Which operators carry a lower bound: 4 electrons in 4 orbitals of the cation OC=[SiH+] with its C–Si bond stretched to 2.55 Å

The cation CH₃OSi⁺ (SMILES OC=[SiH+]), with its C–Si bond stretched from 1.84 to 2.55 Å. Bond lengths in Å: O–C 1.30. We keep 4 electrons in 4 localized RHF/6-31G orbitals, and freeze the other 26. Filled in the mean field: 1 = π(O–C), 2 = s(Si). Empty: 3 = p(Si), 4 = π*(O–C).

Let a_p and b_p remove an up and a down electron from orbital p, and E_pq = a_p†a_q + b_p†b_q. Then H = Σ h_pq E_pq + ½ Σ (pq|rs) (E_pq E_rs − δ_qr E_ps) is defined by these rounded integrals, with h_pq = h_qp and (pq|rs) = (qp|rs) = (rs|pq). Any others are set to zero. That can drop small repulsion integrals, apart from their mean field, which we add to h. With that and the rounding, this H is only a model of the active space. Energies are in millihartree.
h11 = −1781, h22 = −1460, h33 = −1171, h44 = −1256, h12 = −8, h13 = −2, h14 = −93, h23 = 9, h24 = 12, h34 = 5
(11|11) = 664, (11|22) = 159, (11|33) = 150, (11|44) = 450, (22|22) = 456, (22|33) = 371, (22|44) = 199, (33|33) = 376, (33|44) = 185, (44|44) = 570
(14|14) = 106, (23|23) = 72, (24|24) = 6
(11|12) = −7, (11|13) = 2, (11|14) = 130, (11|23) = −5, (11|24) = −23, (22|14) = −18, (22|24) = 26, (33|14) = −16, (33|24) = 17, (44|12) = 6, (44|14) = −50, (44|23) = 2, (44|24) = −30
(12|14) = −7, (14|23) = −3, (14|24) = 3, (23|34) = 6

E₀ is the lowest energy of this finite-basis H for 4 electrons with total spin 0. ⟨H⟩ is linear in the moments γ_pq = ⟨E_pq⟩ and Γ(pq|rs) = ⟨E_pq E_rs⟩ − δ_qr γ_ps, the spin-free one- and two-electron reduced density matrices (RDMs). As H is real, we can take the state to be real, with γ_pq = γ_qp and Γ(pq|rs) = Γ(rs|pq) = Γ(qp|sr). Minimizing ⟨H⟩ over all values of the moments that meet a chosen set of necessary conditions is a semidefinite program, and gives a lower bound (the variational 2-RDM method, or bootstrap).

Our operators are the excitations E_pq, the triplet excitations M_pq = √6 b_p†a_q, the singlet pairs S_pq = b_q a_p + b_p a_q, the triplet pairs T_pq = √6 a_q a_p, the hole pairs S† and T†, and c_p = √2 a_p and c†. The square roots only clear fractions. Averaging a state over all directions of its spin leaves γ and Γ unchanged, so we always do so, for trial states too. Then γ and Γ determine the averages of our operators' products. Normal ordering gives
⟨E_pq†E_rs⟩ = δ_pr γ_qs + Γ(qp|rs)
⟨M_pq†M_rs⟩ = 3δ_pr γ_qs − Γ(qp|rs) − 2Γ(qs|rp)
⟨S_pq†S_rs⟩ = Γ(pr|qs) + Γ(ps|qr)
⟨T_pq†T_rs⟩ = Γ(pr|qs) − Γ(ps|qr)
For holes, add 2δ_pq w_rs + 2δ_rs w_pq − δ_ps w_rq − δ_rq w_ps to each Γ(pq|rs), where w = δ − γ.

The N-representability conditions that we impose are:
- Sum rules, two for the number of electrons and one for the total spin: R = Σ γ_pp − 4, R_pq = Σ_r Γ(pq|rr) − 3γ_pq and V_pq = Σ_r Γ(pr|rq) are zero.
- Box bounds: 0 ≤ γ_pp ≤ 2, 0 ≤ Γ(pp|qq) ≤ 4, and any other γ is within ±1 and Γ within ±2.
- ⟨A†A⟩ ≥ 0 for each single operator A above.
- The square O†O has ⟨O†O⟩ ≥ 0 for every real combination O of the operators in a chosen basis, so that their moment matrix ⟨A†B⟩ is positive semidefinite. It has a block for each type of operator, and the constant 1 counts as type E. Complete blocks give the P (S, T), Q (S†, T†) and G (E, M) conditions.

This H is small enough to diagonalize, so we do that first. To make a trial state, we take the main kets of the exact lowest state, and optimize and round their amplitudes. This trial state, which we don't normalize, gives an upper bound. In its kets, pq creates the singlet pair a_p†b_q† + a_q†b_p†, and pp creates a_p†b_p†.
ψ = 100|11 22⟩ − 15|11 33⟩ − 11|22 44⟩ − 4|14 22⟩ + 2|33 44⟩ + |14 33⟩
Its energy is U ≈ −4748.468, and its correlation energy, counted from its first ket, is 22. The orbitals hold 1.97, 1.96, 0.04 and 0.03 electrons. By the gap we mean U minus the lower bound, and by a gain or loss a rise or fall of the lower bound. We also use E₀ to judge our progress and decide when to stop.

We start with all 73 operators in the basis. The bound is then −4748.837, and the gap is 0.369. Adding the T1 and T2 conditions as well, ⟨O†O + OO†⟩ ≥ 0 for every cubic O, would leave 0.190. The question is which of our operators the bound needs, if we let the gap grow to a limit of about 3.1. Choices are made before rounding, and ties or very near ties are broken arbitrarily. Gains, losses and computed bounds follow from the rounded gaps, so a very small gain or loss shows as zero. Moments, matrix entries, weights and other diagnostics are each rounded from unrounded values, so they can disagree in the last digits, or show as zero when small. Numbers are computed in floating point unless they are called proved. Proved bounds are rounded outwards, and the windows between them come from the printed numbers, as do percentages. By the minimizer we mean the optimal moments, taken near their analytic centre if they aren't unique.

Leaving aside the smallest blocks:
block | operators | gap without it | gap with no other block
E | 17 | 3.26 | 30.4
M | 16 | 0.490 | 359
S | 10 | 0.479 | 358
S† | 10 | 0.639 | 223.4
T | 6 | 0.369 | 1899
T† | 6 | 0.369 | 1899

The dual solution is a certificate: it writes ⟨H⟩ as the bound plus nonnegative terms, such as weighted squares. A term's slack is its value in ψ, so the slacks add up to the gap and show where the bound, or ψ, falls short. In a tight certificate, an operator's square can therefore have a large weight only if the operator nearly annihilates ψ. A certificate's split into squares isn't unique, so squares that we quote in different places can come from different splits.

These are some of the certificate's main squares:
weight | operator | slack
240 | E33 + E22 + 0.1 E14 − 1.99 + … | 0.042
127 | E23 + 0.15 E32 + 0.05 E44 − 0.04 + … | 0.058
114 | S14† + 0.81 S11† + 0.05 S44† − 0.03 S12† + … | 0.002
109 | E14 + 0.11 E41 − 0.1 E44 + 0.12 + … | 0.036
89 | S44 − 0.15 S24 + 0.11 S11 − 0.09 S14 + … | 0.100
42 | S22† + 0.15 S33† + 0.04 S24† − 0.03 S23† + … | 0.027
37 | M14 + 0.17 M11 + 0.16 M12 − 0.12 M41 + … | 0.080
The sum E22 + E33 counts the electrons in s(Si) and p(Si) together, and that number fluctuates much less than its parts: its variance is 0 in ψ, against 0.087 for E33 alone.
To see why E23 and E32 go together, note that E23|11 33⟩ = E32|11 22⟩. These kets have amplitudes −15 and 100 in ψ, so they cancel in E23 + 0.15 E32. Its square averages to 0.00009 in ψ, against 0.044 for E23 alone.
Note that S11†|22 44⟩ = S44†|11 22⟩. These kets have amplitudes −11 and 100 in ψ, so they cancel in S11† + 0.11 S44†. Its square averages to 0.00005 in ψ, against 0.048 for S11† alone.

Losses from leaving out sum rules instead: the R_pp → 0.000; the other R_pq → 0.000; the spin rules → 0.011; all but R → 0.058.

We first remove the whole of blocks T, T†, c and c†, which leaves a gap of 0.371. We then try removing each operator in turn, and drop E11, E12, E43, M13, M31, M33, M34, S12, S23, S13†, S23† and S34†, which add little. That leaves a gap of 0.385. From here we remove one operator at a time. Removing an operator is like adding an infinite ε to its diagonal entry in the moment matrix. As ε grows, the bound falls at the rate Z, the operator's diagonal entry in the certificate's Gram matrix. But Z shrinks as other operators take over, at first over the range r = −Z/(dZ/dε). So Zr is a rough guide to the loss. It is usually too low, and far too low if the others can't take over fully. One extra solve gives Z and r for every operator, from the interior-point solver's Hessian on the central path at a barrier weight of gap/200. The first time, we try every removal by solving again. After that we try the four with the least Zr, five at random, and those that lost least when last tried. We take the one that loses least, and the tables show it with a random sample of the others that we tried.

Next we remove E34, which leaves a gap of 0.388.

With 40 operators left, the gap is 0.388. We try 11 removals, and show 5.
operator | Z | r | Zr | loss
E13 | 0.18 | 0.023 | 0.004 | 0.022
M12 | 0.69 | 0.040 | 0.028 | 0.073
M43 | 0.051 | 0.10 | 0.005 | 0.008
S13 | 0.10 | 0.035 | 0.004 | 0.009
S22 | 0.44 | 0.053 | 0.023 | 0.199
We remove M43, which moves an electron from p(Si) to π*(O–C) and flips its spin.
The new minimizer has γ34 = −0.0034 (0.0000 in ψ; coefficient 10 in ⟨H⟩, counting every term with this moment) and Γ(33|44) = 0.037 (0.002 in ψ). For A = M44, B = M12, C = M43 and D = M41,
⟨A†A⟩ = 3γ44 − 3Γ(44|44) = 0.01033
⟨A†B⟩ = −Γ(12|44) − 2Γ(14|42) = 0.0017, ⟨B†B⟩ = 3γ22 − 2Γ(11|22) − Γ(12|21) = 0.026
⟨A†C⟩ = 3γ34 − 3Γ(34|44) = −0.0068, ⟨B†C⟩ = −Γ(12|34) − 2Γ(14|32) = 0.009, ⟨C†C⟩ = 3γ33 − 2Γ(33|44) − Γ(34|43) = 0.083
⟨A†D⟩ = 3γ14 − 3Γ(14|44) = −0.2432, ⟨B†D⟩ = −3Γ(12|14) = −0.005, ⟨C†D⟩ = 3γ13 − 2Γ(13|44) − Γ(14|43) = 0.003, ⟨D†D⟩ = 3γ11 − 2Γ(11|44) − Γ(14|41) = 5.91
So O = A − 0.1B + 0.1C + 0.04D has ⟨O†O⟩ = −0.00040, against 0.0022 in ψ.

Next we remove S13, which leaves a gap of 0.399.

With 38 operators left, the gap is 0.399. We try 9 removals.
operator | Z | r | Zr | loss
E13 | 0.21 | 0.028 | 0.006 | 9.92
E21 | 0.38 | 0.036 | 0.014 | 0.125
M22 | 5.0 | 0.00048 | 0.002 | 0.030
M24 | 0.17 | 0.043 | 0.007 | 0.013
S14 | 12 | 0.00048 | 0.006 | 0.086
S24 | 2.7 | 0.024 | 0.065 | 0.322
S11† | 83 | 0.0017 | 0.14 | 0.136
S12† | 0.65 | 0.017 | 0.011 | 0.012
S24† | 0.20 | 0.021 | 0.004 | 0.010
We remove S24†, which puts a singlet pair into s(Si) and π*(O–C).
The new minimizer has γ24 = 0.011 (0.000 in ψ; coefficient 24 in ⟨H⟩) and Γ(23|23) = −0.299 (−0.295 in ψ; coefficient 72 in ⟨H⟩). For A = S22†, B = S14†, C = S24† and D = S33†,
⟨A†A⟩ = 4 − 4γ22 + 2Γ(22|22) = 0.09203
⟨A†B⟩ = 2Γ(12|42) = −0.00189, ⟨B†B⟩ = 2 − γ11 − γ44 + Γ(11|44) + Γ(14|41) = 0.0069
⟨A†C⟩ = −2γ24 + 2Γ(22|24) = −0.0034, ⟨B†C⟩ = −γ12 + Γ(12|44) + Γ(14|42) = −0.0021, ⟨C†C⟩ = 2 − γ22 − γ44 + Γ(22|44) + Γ(24|42) = 0.028
⟨A†D⟩ = 2Γ(23|23) = −0.5980, ⟨B†D⟩ = 2Γ(13|43) = 0.0003, ⟨C†D⟩ = 2Γ(23|43) = −0.0046, ⟨D†D⟩ = 4 − 4γ33 + 2Γ(33|33) = 3.908
So O = A + 0.3B + 0.2C + 0.15D has ⟨O†O⟩ = −0.00069, against 0.0025 in ψ.

With 37 operators left, the gap is 0.409. We try 13 removals, and show 6.
operator | Z | r | Zr | loss
E13 | 0.23 | 0.028 | 0.006 | 9.92
M24 | 0.28 | 0.059 | 0.017 | 0.110
S14 | 12 | 0.00049 | 0.006 | 0.086
S33 | 15 | 0.0015 | 0.023 | 33.6
S12† | 0.57 | 0.016 | 0.009 | 0.010
S33† | 1.0 | 0.082 | 0.082 | 0.028
We remove S12†, which puts a singlet pair into π(O–C) and s(Si). That makes the constant matter more: its loss rises from 2.556 to 3.41.
The new minimizer has Γ(11|24) = 0.024 (0.000 in ψ; coefficient −46 in ⟨H⟩). For A = S14†, B = S12† and C = S44†,
⟨A†A⟩ = 2 − γ11 − γ44 + Γ(11|44) + Γ(14|41) = 0.00688
⟨A†B⟩ = −γ24 + Γ(11|24) + Γ(12|41) = 0.00231, ⟨B†B⟩ = 2 − γ11 − γ22 + Γ(11|22) + Γ(12|21) = 0.0172
⟨A†C⟩ = −2γ14 + 2Γ(14|44) = 0.1629, ⟨B†C⟩ = 2Γ(14|24) = −0.013, ⟨C†C⟩ = 4 − 4γ44 + 2Γ(44|44) = 3.94
So O = A − 0.2B − 0.04C has ⟨O†O⟩ = −0.00029, against 0.00010 in ψ.

With 36 operators left, the gap is 0.419. We try 13 removals, and show 8.
operator | Z | r | Zr | loss
E13 | 0.23 | 0.026 | 0.006 | 9.91
E42 | 0.022 | 2.0 | 0.044 | 0.077
M21 | 0.18 | 0.14 | 0.025 | 0.098
M23 | 6.4 | 0.0015 | 0.010 | 0.082
M44 | 32 | 0.0020 | 0.064 | 0.074
S14 | 19 | 0.00044 | 0.008 | 0.093
S22† | 44 | 0.0030 | 0.13 | 0.072
S33† | 1.0 | 0.12 | 0.12 | 0.050
We remove S33†, which puts a singlet pair into p(Si). That makes the constant matter more: its loss rises from 3.41 to 6.82.
The new minimizer has Γ(12|42) = −0.004 (0.000 in ψ; coefficient 0 in ⟨H⟩). For A = S22†, B = S14† and C = S33†,
⟨A†A⟩ = 4 − 4γ22 + 2Γ(22|22) = 0.090
⟨A†B⟩ = 2Γ(12|42) = −0.0083, ⟨B†B⟩ = 2 − γ11 − γ44 + Γ(11|44) + Γ(14|41) = 0.007
⟨A†C⟩ = 2Γ(23|23) = −0.598, ⟨B†C⟩ = 2Γ(13|43) = 0.002, ⟨C†C⟩ = 4 − 4γ33 + 2Γ(33|33) = 3.91
So O = A + 0.6B + 0.15C has ⟨O†O⟩ = −0.0085, against 0.0025 in ψ.

With 35 operators left, the gap is 0.469. We try 9 removals, and show 7.
operator | Z | r | Zr | loss
E13 | 0.26 | 0.023 | 0.006 | 9.87
M22 | 11 | 0.00081 | 0.009 | 0.111
M41 | 0.43 | 0.091 | 0.039 | 0.071
M42 | 0.0083 | 4.3 | 0.036 | 0.073
S24 | 2.4 | 0.025 | 0.060 | 24.06
S33 | 12 | 0.0022 | 0.026 | 33.5
S22† | 0.065 | 0.094 | 0.006 | 0.022
We remove S22†, which puts a singlet pair into s(Si).
The new minimizer has Γ(12|12) = −0.006 (0.000 in ψ; coefficient 0 in ⟨H⟩) and Γ(24|24) = −0.031 (0.000 in ψ; coefficient 6 in ⟨H⟩). For A = S11†, B = S22† and C = S44†,
⟨A†A⟩ = 4 − 4γ11 + 2Γ(11|11) = 0.0477
⟨A†B⟩ = 2Γ(12|12) = −0.0123, ⟨B†B⟩ = 4 − 4γ22 + 2Γ(22|22) = 0.090
⟨A†C⟩ = 2Γ(14|14) = −0.432, ⟨B†C⟩ = 2Γ(24|24) = −0.061, ⟨C†C⟩ = 4 − 4γ44 + 2Γ(44|44) = 3.94
So O = A + 0.2B + 0.1C has ⟨O†O⟩ = −0.0031, against 0.0040 in ψ.

With 34 operators left, the gap is 0.491. We try 12 removals, and show 8.
operator | Z | r | Zr | loss
E13 | 0.33 | 0.026 | 0.009 | 9.95
M11 | 33 | 0.0015 | 0.050 | 0.168
M12 | 1.3 | 0.043 | 0.056 | 0.951
M22 | 11 | 0.00081 | 0.009 | 0.102
M41 | 0.28 | 0.087 | 0.024 | 0.050
M42 | 0.0083 | 4.4 | 0.037 | 0.073
M44 | 38 | 0.0013 | 0.049 | 0.067
S11 | 1.0 | 0.18 | 0.18 | 0.457
We remove M41, which moves an electron from π(O–C) to π*(O–C) and flips its spin.
The new minimizer has Γ(11|24) = 0.019 (0.000 in ψ; coefficient −46 in ⟨H⟩) and Γ(11|22) = 3.90 (3.86 in ψ). For A = M14, B = M12, C = M41 and D = M42,
⟨A†A⟩ = 3γ44 − 2Γ(11|44) − Γ(14|41) = 0.0727
⟨A†B⟩ = 3γ24 − 2Γ(11|24) − Γ(12|41) = −0.0080, ⟨B†B⟩ = 3γ22 − 2Γ(11|22) − Γ(12|21) = 0.015
⟨A†C⟩ = −3Γ(14|14) = 0.650, ⟨B†C⟩ = −3Γ(12|14) = −0.007, ⟨C†C⟩ = 3γ11 − 2Γ(11|44) − Γ(14|41) = 5.90
⟨A†D⟩ = −3Γ(14|24) = 0.041, ⟨B†D⟩ = −Γ(12|24) − 2Γ(14|22) = 0.22, ⟨C†D⟩ = 3γ12 − 2Γ(12|44) − Γ(14|42) = 0.01, ⟨D†D⟩ = 3γ22 − 2Γ(22|44) − Γ(24|42) = 5.85
So O = A + 0.7B − 0.1C − 0.03D has ⟨O†O⟩ = −0.0075, against 0.036 in ψ.

With 33 operators left, the gap is 0.541. We try 16 removals, and show 8.
operator | Z | r | Zr | loss
E31 | 0.0037 | 3.7 | 0.014 | 0.141
E33 | 246 | 0.0058 | 1.4 | 15.70
E42 | 0.030 | 2.3 | 0.069 | 0.099
M21 | 0.26 | 0.16 | 0.042 | 0.547
M23 | 40 | 0.010 | 0.40 | 0.207
M32 | 0.94 | 0.41 | 0.39 | 0.204
M42 | 0.0072 | 3.9 | 0.028 | 0.060
S34 | 0.33 | 0.041 | 0.014 | 9.82
We remove M42, which moves an electron from s(Si) to π*(O–C) and flips its spin.
The new minimizer has Γ(11|22) = 3.90 (3.86 in ψ) and Γ(11|24) = 0.04 (0.00 in ψ; coefficient −46 in ⟨H⟩). For A = M12, B = M44, C = M14 and D = M42,
⟨A†A⟩ = 3γ22 − 2Γ(11|22) − Γ(12|21) = 0.0076
⟨A†B⟩ = −Γ(12|44) − 2Γ(14|42) = 0.0021, ⟨B†B⟩ = 3γ44 − 3Γ(44|44) = 0.011
⟨A†C⟩ = 3γ24 − 2Γ(11|24) − Γ(12|41) = −0.0093, ⟨B†C⟩ = −3Γ(14|44) = −0.027, ⟨C†C⟩ = 3γ44 − 2Γ(11|44) − Γ(14|41) = 0.073
⟨A†D⟩ = −Γ(12|24) − 2Γ(14|22) = 0.221, ⟨B†D⟩ = 3γ24 − 3Γ(24|44) = 0.054, ⟨C†D⟩ = −3Γ(14|24) = 0.06, ⟨D†D⟩ = 3γ22 − 2Γ(22|44) − Γ(24|42) = 5.85
So O = A + 0.7B + 0.4C − 0.05D has ⟨O†O⟩ = −0.0086, against 0.075 in ψ.

With 32 operators left, the gap is 0.601. We try 11 removals, and show 5.
operator | Z | r | Zr | loss
E13 | 0.33 | 0.040 | 0.013 | 10.01
M22 | 11 | 0.0014 | 0.015 | 0.068
S34 | 0.37 | 0.045 | 0.017 | 9.80
S44 | 77 | 0.0060 | 0.46 | 11.48
S44† | 0.91 | 0.45 | 0.41 | 1.784
We remove M22, which flips the spin in s(Si).
The new minimizer has γ24 = 0.015 (0.000 in ψ; coefficient 24 in ⟨H⟩) and Γ(12|24) = 0.054 (0.069 in ψ; coefficient 0 in ⟨H⟩). For A = M22, B = M14 and C = M24,
⟨A†A⟩ = 3γ22 − 3Γ(22|22) = 0.003
⟨A†B⟩ = −2Γ(12|24) − Γ(14|22) = 0.036, ⟨B†B⟩ = 3γ44 − 2Γ(11|44) − Γ(14|41) = 0.07
⟨A†C⟩ = 3γ24 − 3Γ(22|24) = 0.042, ⟨B†C⟩ = −2Γ(12|44) − Γ(14|42) = 0.00, ⟨C†C⟩ = 3γ44 − 2Γ(22|44) − Γ(24|42) = 0.07
So O = A − 0.4B − 0.4C has ⟨O†O⟩ = −0.037, against 0.012 in ψ.

With 31 operators left, the gap is 0.669. We try 11 removals, and show 7.
operator | Z | r | Zr | loss
E13 | 0.25 | 0.035 | 0.009 | 10.06
E24 | 5.7 | 0.13 | 0.74 | 12.76
E31 | 0.0034 | 3.6 | 0.012 | 0.159
M14 | 3.0 | 0.0044 | 0.013 | 0.025
M23 | 36 | 0.017 | 0.61 | 0.372
S14 | 26 | 0.00052 | 0.014 | 0.102
S44 | 77 | 0.0060 | 0.46 | 11.43
We remove M14, which moves an electron from π*(O–C) to π(O–C) and flips its spin. That makes the constant matter more: its loss rises from 10.50 to 53.3.
The new minimizer has Γ(11|22) = 3.90 (3.86 in ψ) and Γ(11|24) = 0.032 (0.000 in ψ; coefficient −46 in ⟨H⟩). For A = M12, B = M44 and C = M14,
⟨A†A⟩ = 3γ22 − 2Γ(11|22) − Γ(12|21) = 0.001
⟨A†B⟩ = −Γ(12|44) − 2Γ(14|42) = −0.0005, ⟨B†B⟩ = 3γ44 − 3Γ(44|44) = 0.010
⟨A†C⟩ = 3γ24 − 2Γ(11|24) − Γ(12|41) = −0.012, ⟨B†C⟩ = −3Γ(14|44) = −0.027, ⟨C†C⟩ = 3γ44 − 2Γ(11|44) − Γ(14|41) = 0.073
So O = A + 0.8B + 0.5C has ⟨O†O⟩ = −0.0088, against 0.082 in ψ.

With 30 operators left, the gap is 0.694. We try 18 removals, and show 7.
operator | Z | r | Zr | loss
E13 | 0.28 | 0.038 | 0.011 | 10.04
E44 | 2.4 | 0.030 | 0.072 | 0.470
M32 | 0.88 | 0.71 | 0.62 | 0.412
S14 | 34 | 0.00072 | 0.024 | 0.130
S22 | 0.21 | 0.15 | 0.032 | 1.263
S11† | 123 | 0.015 | 1.8 | 2.79
S14† | 74 | 0.0026 | 0.19 | 0.405
We remove S14, which takes a singlet pair from π(O–C) and π*(O–C).
The new minimizer has Γ(13|44) = 0.029 (0.000 in ψ; coefficient 0 in ⟨H⟩), Γ(14|43) = 0.028 (0.000 in ψ; coefficient 0 in ⟨H⟩), Γ(34|43) = −0.028 (−0.001 in ψ; coefficient 0 in ⟨H⟩), Γ(11|44) = 0.00, Γ(14|41) = 0.00 and Γ(33|44) = 0.04. For O = S14 − 0.9 S34,
⟨O†O⟩ = [Γ(11|44) + Γ(14|41)] + 0.81[Γ(33|44) + Γ(34|43)] − 1.8[Γ(13|44) + Γ(14|43)] = 0.000 + 0.010 − 0.103 = −0.093, against 0.0073 in ψ.

With 29 operators left, the gap is 0.824. We try 12 removals, and show 7.
operator | Z | r | Zr | loss
E21 | 2.1 | 0.075 | 0.16 | 1.744
E31 | 0.0038 | 2.7 | 0.010 | 0.115
E42 | 0.066 | 10 | 0.66 | 1.142
M21 | 0.20 | 0.19 | 0.038 | 0.926
S11 | 0.86 | 1.1 | 0.95 | 1.693
S22 | 0.25 | 0.18 | 0.045 | 1.280
S33 | 9.3 | 0.0043 | 0.040 | 33.6
We remove E31, which moves an electron from π(O–C) to p(Si).

With 28 operators left, the gap is 0.939. We try 12 removals, and show 6.
operator | Z | r | Zr | loss
E41 | 2.1 | 0.91 | 1.9 | 1.744
M11 | 32 | 0.029 | 0.93 | 9.85
M23 | 36 | 0.014 | 0.50 | 0.494
M32 | 0.89 | 0.52 | 0.46 | 0.493
M44 | 24 | 0.0093 | 0.22 | 0.383
S22 | 0.23 | 0.17 | 0.039 | 1.263
We remove M44, which flips the spin in π*(O–C).

With 27 operators left, the gap is 1.322. We try 9 removals, and show 6.
operator | Z | r | Zr | loss
E24 | 7.2 | 0.13 | 0.94 | 28.05
M12 | 0.80 | 0.033 | 0.026 | 1.028
M32 | 1.1 | 0.35 | 0.39 | 0.233
S22 | 0.36 | 0.081 | 0.029 | 1.322
S33 | 13 | 0.0019 | 0.025 | 33.5
S34 | 2.3 | 0.025 | 0.058 | 9.50
We remove M32, which moves an electron from s(Si) to p(Si) and flips its spin.

With 26 operators left, the gap is 1.555. We try 10 removals, and show 7.
operator | Z | r | Zr | loss
E33 | 159 | 0.12 | 19 | 150.4
M12 | 1.1 | 0.022 | 0.024 | 0.989
M21 | 1.3 | 0.10 | 0.13 | 1.46
M23 | 0.15 | 0.11 | 0.017 | 0.012
M24 | 3.4 | 0.19 | 0.65 | 9.48
S34 | 2.8 | 0.023 | 0.064 | 9.72
S14† | 62 | 0.044 | 2.7 | 7.92
We remove M23, which moves an electron from p(Si) to s(Si) and flips its spin.

With 25 operators left, the gap is 1.567. We try 10 removals, and show 7.
operator | Z | r | Zr | loss
E14 | 155 | 0.10 | 16 | 25.33
E23 | 43 | 0.045 | 1.9 | 20.59
E42 | 0.072 | 6.9 | 0.50 | 1.079
M12 | 1.1 | 0.020 | 0.022 | 0.980
S22 | 2.4 | 5.8 | 14 | 10.14
S33 | 90 | 0.36 | 32 | 41.6
S34 | 2.5 | 0.020 | 0.050 | 9.76
We remove M12, which moves an electron from s(Si) to π(O–C) and flips its spin.

Every removal that we try now would take the gap past our limit, so we stop. A check of all the removals shows that the cheapest, of M21, would raise it to 3.16. We end with these 24 operators, for which the bound is −4751.015 and the gap is 2.547:
Block E: all but E11, E12, E31, E34 and E43
Block M: M11, M21, M24
Block S: all but S12, S13, S14 and S23
Block S†: S11†, S14†, S44†

Losses don't add. Two operators that can stand in for each other lose more together than the sum, and two that need each other lose less. We try a random 40 of the 184 pairs that share an orbital or a block. These are the three that lose most relative to the sum, the two that lose least, and three more at random:
A | B | without A | without B | without both
1 | E22 | 70.2 | 81.0 | 85.6
E13 | M21 | 21.67 | 0.61 | 31.7
E14 | S11† | 24.66 | 9.71 | 177.2
E21 | E24 | 24.98 | 30.0 | 66.2
E21 | E32 | 24.98 | 2.06 | 26.98
E23 | E32 | 20.62 | 2.06 | 80.0
E32 | S33 | 2.06 | 41.8 | 165.2
M11 | M24 | 8.84 | 8.73 | 8.84

For comparison, a greedy search upwards from an empty basis picks these, with the gap after each: S11† and S14† → 1156; S44† → 896; S24† → 666; S12† → 526; S22 and S33 → 414; T12 and T14 → 340; S22† → 300; S33† → 263.1; S13† → 233.6; S34† → 186.8; S23† → 146.7; T24 and T34 → 93.1; T23 → 60.6; T13 → 38.3; M24 and M44 → 30.4; M14 → 19.13; M31 → 17.39; M41 → 15.95; S24 → 14.52.

For a proof in whole numbers, we take the conditions that we chose, and leave out operators or split blocks wherever that loses little. We then search for whole numbers near their sum-of-squares certificate for 40⟨H⟩, by lattice reduction and simulated annealing, having found nothing good enough for 10⟨H⟩ or 20⟨H⟩. Each Gram matrix Z below is given by its lower triangle. It is positive semidefinite, since in Gaussian elimination every pivot is positive, and so Σ Z_AB ⟨A†B⟩ ≥ 0.

1: 31277
E22: −15713 7909
E33: −14180 7141 6499
E14: −1057 837 817 6359
E23: −417 194 193 −107 1686
E24: −2632 1325 1245 145 104 369
E44: −1520 720 586 −866 230 83 349
E21: 183 −101 −138 −184 0 54 102 217
E13: 160 −80 −80 96 37 0 −80 0 118
E41: −229 151 143 744 −25 26 −92 −18 4 88
E32: −24 6 7 −95 274 9 50 0 0 −13 46
E42: −206 108 104 94 −39 30 −14 0 0 12 −8 5
Pivots: 31277, 15, 51, 109, 1293, 98, 17, 22, 5.7, 0.02, 0.08, 0.04

M11: 587
M24: 251 108
M21: 127 54 28
Pivots: 587, 0.67, 0.38

S33: 3616
S44: 0 2738
S22: 583 45 99
S24: 120 −420 18 79
S11: 0 277 0 −48 33
S34: 48 48 15 0 −2 29
Pivots: 3616, 2738, 4.3, 3.4, 0.06, 13

S11†: 4883
S14†: 3400 2526
S44†: 411 279 35
Pivots: 4883, 159, 0.08

Single squares, with |O|² = O†O: 2292|M33|² + 3362|T23†|²
Sum rules: −28457 R + 7620 R11 + 276 R12 + 160 R13 − 3200 R14 − 1204 R22 − 400 R23 − 1338 R24 − 1628 R33 + 7827 R44 − 2411 V11 − 74 V12 + 2217 V22 + 480 V24 + 2293 V33 − 192 V34 − 2322 V44
Subtract the averages of all these from 40⟨H⟩. For example, these coefficients of 40⟨H⟩ split as follows:
γ14: −7440 = −2648 (E) + 324 (M) − 14716 (S†) + 9600 (sum rules)
Γ(11|14): 10400 = 13600 (S†) − 3200 (sum rules)
Γ(14|14): 4240 = 1488 (E) + 1108 (S) + 1644 (S†)
Γ(14|22): −1440 = 1976 (E) − 216 (M) − 3200 (sum rules)
Γ(14|41): 4240 = 6447 (E) + 2526 (S†) − 4733 (sum rules)
Γ(14|44): −4000 = −1916 (E) + 1116 (S†) − 3200 (sum rules)
Γ(23|23): 2880 = 548 (E) + 2332 (S)
The remainder is −190001 − 15γ11 − 3γ22 + 3γ44 + 8Γ(11|33) + 27Γ(11|44) + 5Γ(12|21) + 28Γ(22|33) + 34Γ(22|44), which by the box bounds is at least −190047.
So E₀ ≥ −190047/40. The computed bound was −4751.015, so this shorter proof gives up 0.160.

With the trial state, we have proved −4751.175 ≤ E₀ ≤ −4748.468, a window of 2.707, or 12% of ψ's correlation energy. Our earlier diagonalization gave E₀ ≈ −4748.658, so the lower bound is off by 2.517 and the upper by 0.190.